A lower bound worked in full for chloramine (H₂NCl), (4e, 4o)

The model geometry is Cs, with these bond lengths in Å: N–Cl 1.75; each N–H 1.02. Angles: H1–N–H2 105°, H1–N–Cl 104°. H is the Coulomb Hamiltonian of 4 electrons in the 4 natural orbitals of a ¹A′ CASSCF/cc-pVDZ solution, with 11 inner orbitals (9 a′, 2 a″) kept full.

Orbitals (Cs labels; main atomic weights):
1 (a′): σ(N–H); N 2p 54%, H 1s 33%
2 (a″): σ(N–H); N 2p 61%, H 1s 38%
3 (a′): σ*(N–H); H 1s 53%, N 2s 19%, non-valence 11%
4 (a″): σ*(N–H); H 1s 59%, N 2p 35%

With E_pq = Σ_σ a†_pσ a_qσ, and leaving out the constant energy of the nuclei and inner orbitals, H = Σ h_pq E_pq + ½ Σ (pq|rs)(E_pq E_rs − δ_qr E_ps). The integrals below, rounded to whole millihartrees (mEh), define this finite model, whose lower bounds say nothing about the continuum. Those not related to them by permutation symmetry are zero.
h₁₁ = −2593, h₂₂ = −2341, h₃₃ = −1550, h₄₄ = −1476, h₁₃ = −344, h₂₄ = 275
(11|11) = 690, (22|22) = 602, (33|33) = 672, (44|44) = 647, (11|22) = 593, (11|33) = 659, (11|44) = 595, (22|33) = 582, (22|44) = 602, (33|44) = 610
(12|12) = 114, (13|13) = 155, (14|14) = 48, (23|23) = 62, (24|24) = 148, (34|34) = 123
(11|13) = 136, (11|24) = −78, (12|14) = 26, (12|23) = −36, (12|34) = −108, (13|22) = 85, (13|24) = −118, (13|33) = 134, (13|44) = 100, (14|23) = −54, (14|34) = −35, (22|24) = −93, (23|34) = 47, (24|33) = −75, (24|44) = −117

Enclose its lowest singlet energy E by a trial state and a certificate short enough to check.

Energy bounds are rounded outwards (lower ones down, upper ones up), and floors on eigenvalues and the certificate's constant are rounded down. Gaps come from the printed energies.

The determinant Φ with occupations |2200⟩ has E₀ = 2h₁₁ + 2h₂₂ + (11|11) + (22|22) + 4(11|22) − 2(12|12) = −6432. These orthogonal functions have its spin:
E₃₁E₄₂Φ, with squared norm 4 and coupling to Φ 4(13|24) − 2(14|23) = −364
E₄₂²Φ/2, with coupling to Φ (24|24) = 148, lies −2h₂₂ + 2h₄₄ − (22|22) + (44|44) − 4(11|22) + 4(11|44) + 2(12|12) − 2(14|14) = 1915 above it
E₃₁²Φ/2, with coupling to Φ (13|13) = 155
E₃₂²Φ/2, with coupling to Φ (23|23) = 62
E₄₁²Φ/2, with coupling to Φ (14|14) = 48
On Φ and these, H − E₀ has the lower triangle [0; −364, 8970; 148, −256, 1915; 155, −256, 0, 2128; 62, 324, 123, 114, 1834; 48, 324, 114, 123, 0, 2159]. The coefficients 1, 0.04, −0.07, −0.06, −0.03, −0.02 give E ≤ −6432 − 37.2617/1.0162 ≤ −6468.66. Full CI, which is numerically exact, gives E ≤ −6475.777, so the correlation energy E₀ − E is 43.777 mEh.

On 4 electrons, H is a sum over pairs of K = (h + h′)/3 + v, where h and h′ act on the pair's two electrons and v is their repulsion. A singlet has on average 3 singlet and 3 triplet pairs. Each costs at least K's lowest eigenvalue for its spin (the D condition). The normalized pair 11 has 2×(−2593)/3 + 690 = −1038.7, and 12 has (−2593 − 2341)/3 + 593 ± 114. Here are K's blocks, as rounded lower triangles, each with a floor on its eigenvalues that was proved by exact elimination.
Singlet 11, 13, 22, 24, 33, 44: [−1038.7; 30.2, −567.0; 114.0, −50.9, −958.7; 36.8, −162.0, −1.9, −522.3; 155.0, 27.3, 62.0, 66.5, −361.3; 48.0, −49.5, 148.0, −35.8, 123.0, −337.0] ≥ −1140.8
Singlet 12, 14, 23, 34: [−937.7; 39.7, −713.3; −65.7, −226.0, −653.0; −172.0, −49.7, 63.7, −275.7] ≥ −987.3
Triplet 12, 14, 23, 34: [−1165.7; −12.3, −809.3; −6.3, 10.0, −777.0; −64.0, 20.3, 30.3, −521.7] ≥ −1172.4
Triplet 13, 24: [−877.0; −54.0, −818.3] ≥ −909.2
So E ≥ −3×1140.8 − 3×1172.4 = −6939.6, a gap of 1060% of the correlation energy.

Holes give the Q condition. The full shell has the Fock elements F₁₁ = −2593 + 690 + 2×593 − 114 + 2×659 − 155 + 2×595 − 48 = 1474, F₂₂ = −2341 + 602 + 2×593 − 114 + 2×582 − 62 + 2×602 − 148 = 1491, F₃₃ = −1550 + 672 + 2×659 − 155 + 2×582 − 62 + 2×610 − 123 = 2484, F₄₄ = −1476 + 647 + 2×595 − 48 + 2×602 − 148 + 2×610 − 123 = 2466, F₁₃ = 367 and F₂₄ = −314, and the energy tr(h + F) = −45. Its 4 holes have −F for h and the same repulsion, and form 3 singlet and 3 triplet pairs.
Singlet 11, 13, 22, 24, 33, 44: [−292.7; 19.3, −505.3; 114.0, −50.9, −392.0; 36.8, −162.0, 16.5, −569.0; 155.0, 16.5, 62.0, 66.5, −984.0; 48.0, −49.5, 148.0, −17.4, 123.0, −997.0] ≥ −1138.5
Singlet 12, 14, 23, 34: [−281.3; 52.7, −670.3; −73.3, −226.0, −681.0; −172.0, −57.3, 76.7, −917.0] ≥ −972.0
Triplet 12, 14, 23, 34: [−509.3; 0.7, −766.3; 1.3, 10.0, −805.0; −64.0, 12.7, 17.3, −1163.0] ≥ −1170.5
Triplet 13, 24: [−815.3; −54.0, −865.0] ≥ −899.7
So E ≥ −45 − 3×1138.5 − 3×1170.5 = −6972.0, a gap of 1134%.

Subtracting squares first does better. Let γ_pq = ⟨E_pq⟩ and Γ_pq,rs = Σ_στ ⟨a†_pσ a†_qτ a_sτ a_rσ⟩ = Γ_qp,sr = Γ_rs,pq in a real state, so that ⟨H⟩ = Σ h_pq γ_pq + ½ Σ (pr|qs) Γ_pq,rs. ‖B‖² is ⟨B†B⟩ summed over any spin components, P†_pq = a†_p↑a†_q↓ + a†_q↑a†_p↓ (one term if p = q), and σ_pq = a†_p σ a_q with Pauli's matrices.
s₁ = ‖E₁₂ − 0.95E₃₄ − 0.34E₂₃‖² = γ₂₂ + 0.1156γ₃₃ + 0.9025γ₄₄ + Γ₁₂,₂₁ + 0.1156Γ₂₃,₃₂ + 0.9025Γ₃₄,₄₃ − 0.68Γ₁₃,₂₂ − 1.9Γ₁₄,₂₃ + 0.646Γ₂₄,₃₃
s₂ = ‖P†₂₂ + 0.89P†₁₁ + 0.09P†₃₃ + 0.09P†₄₄‖² = 1.8083 − 0.7921γ₁₁ − γ₂₂ − 0.0081γ₃₃ − 0.0081γ₄₄ + 0.39605Γ₁₁,₁₁ + 0.5Γ₂₂,₂₂ + 0.00405Γ₃₃,₃₃ + 0.00405Γ₄₄,₄₄ + 0.89Γ₁₁,₂₂ + 0.0801Γ₁₁,₃₃ + 0.0801Γ₁₁,₄₄ + 0.09Γ₂₂,₃₃ + 0.09Γ₂₂,₄₄ + 0.0081Γ₃₃,₄₄
s₃ = ‖E₁₃ − 0.91E₂₄ + 0.15E₃₁ − 0.15E₄₂‖² = 0.0225γ₁₁ + 0.0225γ₂₂ + γ₃₃ + 0.8281γ₄₄ + 1.0225Γ₁₃,₃₁ + 0.8506Γ₂₄,₄₂ + 0.3Γ₁₁,₃₃ − 0.573Γ₁₂,₃₄ − 1.865Γ₁₄,₃₂ + 0.273Γ₂₂,₄₄
s₄ = ‖E₄₃ − 0.97E₂₁ − 0.69E₁₄‖² = 0.9409γ₁₁ + γ₃₃ + 0.4761γ₄₄ + 0.9409Γ₁₂,₂₁ + 0.4761Γ₁₄,₄₁ + Γ₃₄,₄₃ + 1.3386Γ₁₁,₂₄ − 1.38Γ₁₃,₄₄ − 1.94Γ₁₄,₂₃
s₅ = ‖σ₁₃ − 0.87σ₂₄ − 0.12σ₃₁ + 0.11σ₄₂‖² = 0.0432γ₁₁ + 0.0363γ₂₂ + 3γ₃₃ + 2.2707γ₄₄ − 2.0288Γ₁₃,₁₃ − 1.0144Γ₁₃,₃₁ − 1.538Γ₂₄,₂₄ − 0.769Γ₂₄,₄₂ + 0.72Γ₁₁,₃₃ − 0.4288Γ₁₂,₃₄ − 0.8576Γ₁₂,₄₃ + 3.5328Γ₁₄,₂₃ + 1.7664Γ₁₄,₃₂ + 0.5742Γ₂₂,₄₄
s₆ = ‖E₃₄ − 0.94E₁₄ − 0.71E₁₂‖² = 0.5041γ₂₂ + 1.8836γ₄₄ + 1.3348γ₂₄ + 0.5041Γ₁₂,₂₁ + 0.8836Γ₁₄,₄₁ + Γ₃₄,₄₃ + 1.3348Γ₁₂,₄₁ − 1.42Γ₁₄,₂₃ − 1.88Γ₁₄,₄₃
s₇ = ‖σ₁₂ + 0.82σ₂₁ − 0.73σ₃₄ − 0.67σ₄₃‖² = 2.0172γ₁₁ + 3γ₂₂ + 1.3467γ₃₃ + 1.5987γ₄₄ − 3.3448Γ₁₂,₁₂ − 1.6724Γ₁₂,₂₁ − 1.9636Γ₃₄,₃₄ − 0.9818Γ₃₄,₄₃ − 4.92Γ₁₁,₂₂ + 2.5372Γ₁₃,₂₄ + 5.0744Γ₁₃,₄₂ + 2.5588Γ₁₄,₂₃ + 5.1176Γ₁₄,₃₂ − 2.9346Γ₃₃,₄₄
s₈ = ‖P†₁₂ − 0.29P†₂₃ − 0.1P†₃₄‖² = 2.1882 − γ₁₁ − 1.0841γ₂₂ − 0.0941γ₃₃ − 0.01γ₄₄ + 0.58γ₁₃ − 0.058γ₂₄ + Γ₁₂,₁₂ + Γ₁₂,₂₁ + 0.0841Γ₂₃,₂₃ + 0.0841Γ₂₃,₃₂ + 0.01Γ₃₄,₃₄ + 0.01Γ₃₄,₄₃ − 0.58Γ₁₂,₂₃ − 0.58Γ₁₂,₃₂ − 0.2Γ₁₂,₃₄ − 0.2Γ₁₂,₄₃ + 0.058Γ₂₃,₃₄ + 0.058Γ₂₃,₄₃
s₉ = ‖E₁₃ + 0.91E₂₄ + 0.12E₁₁ − 0.12E₂₂‖² = 0.0144γ₁₁ + 0.0144γ₂₂ + γ₃₃ + 0.8281γ₄₄ + 0.24γ₁₃ − 0.2184γ₂₄ + 0.0144Γ₁₁,₁₁ − 0.0288Γ₁₂,₁₂ + Γ₁₃,₃₁ + 0.0144Γ₂₂,₂₂ + 0.8281Γ₂₄,₄₂ + 0.24Γ₁₁,₁₃ + 0.2184Γ₁₂,₁₄ − 0.24Γ₁₂,₃₂ + 1.82Γ₁₄,₃₂ − 0.2184Γ₂₂,₂₄
s₁₀ = ‖E₂₃ − 0.85E₁₄ + 0.05E₃₂ − 0.04E₄₁‖² = 0.0016γ₁₁ + 0.0025γ₂₂ + γ₃₃ + 0.7225γ₄₄ + 0.7241Γ₁₄,₄₁ + 1.0025Γ₂₃,₃₂ + 0.068Γ₁₁,₄₄ − 0.165Γ₁₂,₄₃ − 1.704Γ₁₃,₄₂ + 0.1Γ₂₂,₃₃

In ⟨H⟩ − 101.9s₁ − 242s₂ − 304s₃ − 40s₄ − 37s₅ − 36.9s₆ − 21s₇ − 114.2s₈ − 64s₉ − 189s₁₀, these coefficients change:
constant: −1.8083×242 − 2.1882×114.2 ≥ −687.51
γ₁₁: −2593 + 0.7921×242 − 0.0225×304 − 0.9409×40 − 0.0432×37 − 2.0172×21 + 114.2 − 0.0144×64 − 0.0016×189 ≈ −2376.77
γ₂₂: −2341 − 101.9 + 242 − 0.0225×304 − 0.0363×37 − 0.5041×36.9 − 3×21 + 1.0841×114.2 − 0.0144×64 − 0.0025×189 ≈ −2168.27
γ₃₃: −1550 − 0.1156×101.9 + 0.0081×242 − 304 − 40 − 3×37 − 1.3467×21 + 0.0941×114.2 − 64 − 189 ≈ −2285.35
γ₄₄: −1476 − 0.9025×101.9 + 0.0081×242 − 0.8281×304 − 0.4761×40 − 2.2707×37 − 1.8836×36.9 − 1.5987×21 + 0.01×114.2 − 0.8281×64 − 0.7225×189 ≈ −2212.29
γ₁₃: −688 − 0.58×114.2 − 0.24×64 ≈ −769.6
γ₂₄: 550 − 1.3348×36.9 + 0.058×114.2 + 0.2184×64 ≈ 521.35
Γ₁₁,₁₁: 345 − 0.39605×242 − 0.0144×64 ≈ 248.23
Γ₁₂,₁₂: 593 + 3.3448×21 − 114.2 + 0.0288×64 ≈ 550.88
Γ₁₂,₂₁: 114 − 101.9 − 0.9409×40 − 0.5041×36.9 + 1.6724×21 − 114.2 ≈ −123.22
Γ₁₃,₁₃: 659 + 2.0288×37 ≈ 734.07
Γ₁₃,₃₁: 155 − 1.0225×304 + 1.0144×37 − 64 ≈ −182.31
Γ₁₄,₄₁: 48 − 0.4761×40 − 0.8836×36.9 − 0.7241×189 ≈ −140.5
Γ₂₂,₂₂: 301 − 0.5×242 − 0.0144×64 ≈ 179.08
Γ₂₃,₂₃: 582 − 0.0841×114.2 ≈ 572.4
Γ₂₃,₃₂: 62 − 0.1156×101.9 − 0.0841×114.2 − 1.0025×189 ≈ −148.86
Γ₂₄,₂₄: 602 + 1.538×37 ≈ 658.91
Γ₂₄,₄₂: 148 − 0.8506×304 + 0.769×37 − 0.8281×64 ≈ −135.13
Γ₃₃,₃₃: 336 − 0.00405×242 ≈ 335.02
Γ₃₄,₃₄: 610 + 1.9636×21 − 0.01×114.2 ≈ 650.09
Γ₃₄,₄₃: 123 − 0.9025×101.9 − 40 − 36.9 + 0.9818×21 − 0.01×114.2 ≈ −26.39
Γ₄₄,₄₄: 323.5 − 0.00405×242 ≈ 322.52
Γ₁₁,₁₃: 272 − 0.24×64 = 256.64
Γ₁₁,₂₂: 114 − 0.89×242 + 4.92×21 = 1.94
Γ₁₁,₂₄: 52 − 1.3386×40 ≈ −1.54
Γ₁₁,₃₃: 155 − 0.0801×242 − 0.3×304 − 0.72×37 ≈ 17.78
Γ₁₁,₄₄: 48 − 0.0801×242 − 0.068×189 ≈ 15.76
Γ₁₂,₁₄: −156 − 0.2184×64 ≈ −169.98
Γ₁₂,₂₃: −72 + 0.58×114.2 ≈ −5.76
Γ₁₂,₃₂: 170 + 0.58×114.2 + 0.24×64 ≈ 251.6
Γ₁₂,₃₄: −236 + 0.573×304 + 0.4288×37 + 0.2×114.2 ≈ −23.1
Γ₁₂,₄₁: 52 − 1.3348×36.9 ≈ 2.75
Γ₁₂,₄₃: −108 + 0.8576×37 + 0.2×114.2 + 0.165×189 ≈ −22.24
Γ₁₃,₂₂: −72 + 0.68×101.9 ≈ −2.71
Γ₁₃,₂₄: −216 − 2.5372×21 ≈ −269.28
Γ₁₃,₄₂: −108 − 5.0744×21 + 1.704×189 ≈ 107.49
Γ₁₃,₄₄: −70 + 1.38×40 = −14.8
Γ₁₄,₂₃: −216 + 1.9×101.9 + 1.94×40 − 3.5328×37 + 1.42×36.9 − 2.5588×21 ≈ −76.84
Γ₁₄,₃₂: −236 + 1.865×304 − 1.7664×37 − 5.1176×21 − 1.82×64 ≈ 41.65
Γ₁₄,₄₃: −70 + 1.88×36.9 ≈ −0.63
Γ₂₂,₂₄: −186 + 0.2184×64 ≈ −172.02
Γ₂₂,₃₃: 62 − 0.09×242 − 0.1×189 = 21.32
Γ₂₂,₄₄: 148 − 0.09×242 − 0.273×304 − 0.5742×37 ≈ 21.98
Γ₂₃,₃₄: 94 − 0.058×114.2 ≈ 87.38
Γ₂₃,₄₃: −150 − 0.058×114.2 ≈ −156.62
Γ₂₄,₃₃: 94 − 0.646×101.9 ≈ 28.17
Γ₃₃,₄₄: 123 − 0.0081×242 + 2.9346×21 ≈ 182.67
Sharing each, unrounded, among its equal moments gives new integrals, and a new K.
Singlet 11, 13, 22, 24, 33, 44: [−1088.05; 0.08, −1002.28; 1.94, −1.91, −1087.36; −1.09, −80.89, 1.24, −936.41; 17.78, 8.11, 21.32, 19.92, −853.53; 15.76, −10.47, 21.98, −42.58, 182.67, −829.82] ≥ −1089.82
Singlet 12, 14, 23, 34: [−1087.35; 3.28, −1075.19; −5.35, −17.59, −1061.00; −22.67, −28.58, 52.27, −875.51] ≥ −1089.79
Triplet 12, 14, 23, 34: [−840.91; 0.53, −794.18; −0.41, −59.25, −763.29; −0.43, −27.95, 35.11, −822.73] ≥ −840.96
Triplet 13, 24: [−637.67; −188.39, −666.16] ≥ −840.85
So E ≥ −687.51 − 3×1089.82 − 3×840.96 = −6479.85, a gap of 9.3%, and with the short trial state −6479.85 ≤ E ≤ −6468.66.

What each square buys, with the weights optimized afresh each time:
square | E ≥ with those up to it | E ≥ with all but it
s₁ | −6760 | −6548.1
s₂ | −6596.4 | −6716
s₃ | −6557.0 | −6556.2
s₄ | −6536.2 | −6494.8
s₅ | −6522.8 | −6488.1
s₆ | −6511.0 | −6499.7
s₇ | −6507.8 | −6510.7
s₈ | −6492.9 | −6507.7
s₉ | −6488.1 | −6488.8
s₁₀ | −6479.1 | −6488.1

A semidefinite program over all squares of aa, a†a† and a†a (DQG) certifies −6477.038 (a gap of 2.9%, in 0.02 s). Adding T1 and T2′, the sums of two squares of cubic operators whose three-electron terms cancel, gives −6475.801 (a gap of 0.055%, in 0.04 s).